A moment bootstrap for the spinless t–V model on the square-kagome lattice at n = 1/3

Spinless fermions move on an infinite two-dimensional lattice with sites A, B, C, D, E and F in each cell. Each cell's bonds, with the far end's cell offset in brackets, are of two types:
  α: A–B, A–C, B–D, C–D
  β: A–E, A–F, B–E, C–F, E–C(1,0), E–D(1,0), F–B(0,1), F–D(0,1)
Each site has four bonds.

  H = Σ_bonds [−t T_ij + V n_i n_j],

with T_ij = c†_i c_j + h.c. and n_i = c†_i c_i. Here t = 1 and V = 2. There are n = 1/3 fermions per site, or 2 per cell, and e is the ground-state energy per site. Which families of operators raise the lower bound on e most?

Bounds on e are rounded outwards (lower ones down, upper ones up). Gaps and percentages come from the rounded bounds.

For any operators O_a, the matrix ⟨O_a† O_b⟩ is positive semidefinite. The expectation values (moments) of a ground state averaged over the symmetries of H obey this. So the least energy of all symmetric moments that do, and that have the given density, is a lower bound, which a sum of squares certifies. Sites are named by position, so B10 is site B of cell (1,0). The equations of motion
  [c(A00), H] = −[c(B00) + c(C00) + c(E00) + c(F00)] + 2 [n(B00) + n(C00) + n(E00) + n(F00)] c(A00),
  [c(E00), H] = −[c(A00) + c(B00) + c(C10) + c(D10)] + 2 [n(A00) + n(B00) + n(C10) + n(D10)] c(E00)
suggest which O to try.

Positive density matrices on single bonds, kept throughout, give e ≥ −1.3334. At that optimum the amplitudes g = ⟨c†_i c_j⟩ around site A have Σg² = 4 × 0.333² ≈ 0.444, above Pauli's limit ⟨n⟩(1 − ⟨n⟩) = 0.333 × 0.667 ≈ 0.222. Operators are taken from windows: those of radius 0 to 4, counted in bonds, around the site E00 hold 1, 5, 13, 23 and 41 sites. Taking as O every c_i and c†_i in the largest window gives −0.8355. With windows of radius 0, 1, 2, 3 and 4 this bound is −1.3334, −1.0787, −0.8631, −0.8451 and −0.8355.

Upper bounds come from trial states. Uncorrelated sites, filled at random, have energy 4/9. A Hartree–Fock state with about equal densities on equivalent sites gives e ≤ −0.5571. Separate strips holding 11/12 of the bonds, in matrix-product states of bond dimension 50, give e ≤ −0.5415. A gap is the distance from a lower bound to −0.5571, relative to the energy 4/9 + 0.5571 ≈ 1.0015 gained over the uncorrelated sites.

Each round now tries every remaining family and keeps the best. One-site operators fill the window of radius 3, and the others that of radius 2, which has 20 bonds. Here a pair i, j is a bond; a triple i, j, k is any three connected sites; l is two bonds from i; ñ_i = n_i − ½. Adjoints are included. The 6-site ρ is the density matrix of the sites A00 B00 C00 D00 E00 F00. A ground state also has ⟨[H, O]⟩ = 0, which is tried for number-conserving O of low degree whose equation needs no new moments. Trials above a size limit were skipped. Each entry is the rise of the rounded lower bound, in percent of the distance 0.2784 from −0.8355 to the upper bound, and 0 stands for anything under 0.05.
family | new moments at first | round 1 | round 2 | round 3
{n_i, c†_i c_j} | 174 | 47.1 | 0.4 | 0
c_i c_j | 43 | 0 | 0 | 0
ñ_i c_j | 324 | 65.3 | kept | kept
ñ_i ñ_j | 41 | 0 | 0 | 0
c†_i c_j c_k | 1287 | 0 | not tried | not tried
ñ_i ñ_j c_k | 1425 | 26.7 | not tried | not tried
c_i c_j c_k | 203 | 0 | 0 | 0
c_i c_l | 72 | 0 | 0 | 0
ñ_i c_l | 492 | 0 | 7.7 | kept
6-site ρ | 201 | 49.9 | 4.5 | 0.4
⟨[H, O]⟩ = 0 | 0 | no equations | 0 | 0.1
Once ñ_i c_j is in, the gain from ñ_i c_l grows from 0% to 7.7%. Most of what {n_i, c†_i c_j} offered in round 1 is also supplied by ñ_i c_j. Most of what 6-site ρ offered in round 1 is also supplied by ñ_i c_j.

In the ladder each row adds to those above it. The last columns are some uncertified means at one optimum. Sums and limits use their unrounded values.
added | moments | largest matrix | seconds for this solve alone | lower bound | gap | T_ij on α | n_i n_j on α | T_ij on β | n_i n_j on β | Σg² | Pauli's limit
bonds only | 6 | 2 | <0.1 | −1.3334 | 78% | 0.667 | 0.000 | 0.667 | 0.000 | 0.444 | 0.222
c_i | 71 | 41 | <0.1 | −0.8355 | 28% | 0.366 | 0.000 | 0.443 | 0.000 | 0.165 | 0.215
ñ_i c_j | 395 | 81 | 0.5 | −0.6536 | 9.6% | 0.351 | 0.029 | 0.417 | 0.037 | 0.149 | 0.214
ñ_i c_l | 1075 | 129 | 3 | −0.6323 | 7.5% | 0.336 | 0.037 | 0.428 | 0.042 | 0.148 | 0.210
6-site ρ | 1212 | 129 | 3 | −0.6313 | 7.4% | 0.335 | 0.038 | 0.429 | 0.043 | 0.148 | 0.210

From the bound −0.6313 after round 3, leaving out c_i costs 0.0523; ñ_i c_j costs 0.0384; ñ_i c_l costs 0.0098; 6-site ρ costs 0.0010.

The gap 0.0742 of the best bound splits among the terms of H by the difference of their uncertified means:
term | coefficient per site | mean in the bound | in the best trial state | part of the gap
T_ij on α bonds | −2/3 | 0.3355 | 0.3285 | 0.005
n_i n_j on α bonds | 4/3 | 0.0383 | 0.0519 | 0.018
T_ij on β bonds | −4/3 | 0.4293 | 0.4465 | −0.023
n_i n_j on β bonds | 8/3 | 0.0426 | 0.0705 | 0.074

Result: −0.6313 ≤ e ≤ −0.5571, a gap of 7.4%.